The dipole moment μ_z of H₂NC from energy bounds alone

H₂NC is planar (yz), with N–C in that order along the twofold axis z. It has N–H = 1.03 Å, N–C = 1.29 Å and ∠HNC = 123°. Ĥ is the Coulomb Hamiltonian of 7 electrons (8 more are frozen) in 8 orbitals: 1b₂² 1b₁² 5a₁² 2b₂¹ of Hartree–Fock (ROHF) in cc-pVDZ, and the 4 virtual combinations closest to the STO-3G space. Its rounded integrals define a finite-basis problem, not the continuum one. Energies are in mEh, with totals counted from E(ROHF) = −93.386 Eh. The spin-averaged Fock levels are 1b₂ −714 (58% on N), 1b₁ −499 (81% on N), 5a₁ −450 (90% on C), 2b₂ −73 (94% on C), 2b₁ 278 (81% on C), 6a₁ 496 (59% on H), 3b₂ 617 (54% on H) and 7a₁ 865 (57% on C). Percentages are uncertified weights of orbitals on sets of like atoms and, below, of vectors in excitations i → a of the ROHF determinant (only the largest are listed).

ψ is the lowest of 602 ²B₂ states (in C₂v), and A is the dipole moment μ_z, Σqz over all charges q, about the centre of nuclear charge (in D). Operators are projected on these states. Enclose ⟨A⟩ in ψ from the concavity of the lowest energy of Ĥ + λA, using a sharp floor under the second level and these trial states, found anew at each λ in fixed orbitals: configuration interaction truncated by excitation rank. Bounds are rounded outwards. Widths are taken from the printed bounds; other table entries, intermediate steps and diagnostics use unrounded values.

As exceptions, the worked example's bounds on ⟨A⟩, its δ, each λ* and ratios quoted in the text come from the printed numbers. The Ritz bound U is rounded up, and Temple's L down.

Shell by shell, ROHF gives 1.881 (frozen electrons) + 2×3.046 (1b₂) + 2×1.090 (1b₁) − 2×5.170 (5a₁) − 3.457 (2b₂) ≈ −3.64. A's spectrum lies between A₋ = −27.6 and A₊ = 27.8. With ψ as a trial state, the lowest ²B₂ level of Ĥ + λ(A + 3.6) obeys E₀(λ) ≤ E₀(0) + λ(⟨A⟩ + 3.6). So ⟨A⟩ is enclosed by a Ritz bound U ≥ E₀(0) and Temple's L = E − σ²/(β − E) ≤ E₀(±λ), where E and σ are a trial state's mean energy and spread. β is the second level (at λ = 0, 93% 1b₁ → 2b₁) rounded down, and is proved by an untimed Cholesky factorization after lifting the lowest state. λ is in mEh per D.

CISD (75 functions) has U = −47.0. At λ = 20, L = −65.75 − 73.610²/(236 + 65.75) ≈ −83.8, so ⟨A⟩ ≥ −3.6 + (−83.8 + 47.0)/20 ≈ −5.5. At λ = −20, L = −57.24 − 82.462²/(333 + 57.24) ≈ −74.7, so ⟨A⟩ ≤ −3.6 + (−47.0 + 74.7)/20 ≈ −2.2.
λ | E | σ | β | L | ⟨A⟩
−100 | −471.9 | 184 | −356 | −765.6 | ≤ 3.6
−50 | −128.4 | 116 | 131 | −180.2 | ≤ −0.9
−20 | −57.2 | 82.5 | 333 | −74.7 | ≤ −2.2
−10 | −48.6 | 74.6 | 322 | −63.6 | ≤ −1.9
−5 | −46.9 | 71.7 | 312 | −61.3 | ≤ −0.7
0 | −47.1 | 69.9 | 300 | −61.2 | –
5 | −49.0 | 69.1 | 286 | −63.3 | ≥ −6.9
10 | −52.8 | 69.5 | 271 | −67.7 | ≥ −5.7
20 | −65.7 | 73.6 | 236 | −83.8 | ≥ −5.5
50 | −148.6 | 101 | 104 | −188.8 | ≥ −6.5
100 | −427.9 | 153 | −209 | −534.5 | ≥ −8.5

Summed over excited states, the uncertified curvature −E₀″(0) is χ = 2×1.50²/431 (73% 1b₁ → 2b₁) + 2×3.01²/570 (26% 2b₂ → 3b₂) + 2×1.74²/859 (59% 5a₁ → 7a₁) + 2×2.57²/903 (59% 5a₁ → 7a₁) + … ≈ 0.0751. If the uncertainty δ = U − L(0) = 14.2 and χ stayed constant, ±λ would give a width of 2δ/λ + χλ, which is least, 2.9, at λ* = √(28.4/0.0751) ≈ 19. Of the actual 3.3, rounding aside, about 47% comes from the errors of L, 47% from curvature and the rest from the error of U.

For each trial space, trying round λ in a range set by λ*, the excitation gap and A's spread, and with the width in units of 0.144, the distance from ROHF's −3.643 to the uncertified true −3.787:
trial | dimension | ms each | δ | λ* | best λ tried | lower | upper | width
ROHF | 1 | <0.1 | 240 | 80 | ±20 | −22 | 10 | 220
CIS | 11 | 0.4 | 240 | 80 | ±50 | −13 | 4 | 120
CISD | 75 | 0.9 | 14 | 19 | ±20 | −5.5 | −2.2 | 23
CISDT | 253 | 5 | 7.3 | 14 | ±10 | −5.0 | −2.7 | 16
CISDTQ | 469 | 22 | 0.18 | 2.2 | ±2 | −3.95 | −3.62 | 2.3
CISDTQ5 | 578 | 38 | 0.034 | 0.95 | ±1 | −3.86 | −3.71 | 1.0

From CISD to CISDTQ5, δ shrinks 410-fold and the width 22-fold. The ROHF value, −3.643, is first excluded by CISDTQ5, and that proves that correlation in this space lowers ⟨A⟩ by 0.06 to 0.22 D. ⟨A⟩ is negative, as CISD is the first to prove. Of the uncertified shift, −0.144, changes of occupation (chiefly 1b₂ −0.017, 1b₁ −0.032, 5a₁ −0.026, 2b₁ +0.046 and 3b₂ +0.016) supply −0.021. The other −0.123 is off-diagonal, A_pq times the density matrix, with its largest terms from 1b₁–2b₁ (2×2.32×(−0.0757) ≈ −0.35), 5a₁–7a₁ (2×1.74×0.0341 ≈ 0.12) and 2b₂–3b₂ (2×1.90×0.0287 ≈ 0.11).

Varying N–C, with new orbitals but λ kept near its best value above, CISDTQ5 gives:
N–C | ROHF value | β − U | δ | λ | lower | upper
1.10 Å | −4.02 | 450 | 0.015 | ±0.5 | −4.076 | −3.984
1.29 Å | −3.64 | 349 | 0.034 | ±1 | −3.86 | −3.71
1.50 Å | −2.74 | 258 | 0.077 | ±1 | −3.24 | −2.98
1.70 Å | −1.67 | 185 | 0.098 | ±1 | −2.60 | −2.26
2.10 Å | 0.45 | 87 | 0.19 | ±1 | −2.06 | −1.45

So ⟨A⟩ rises at each step from 1.10 Å to 2.10 Å.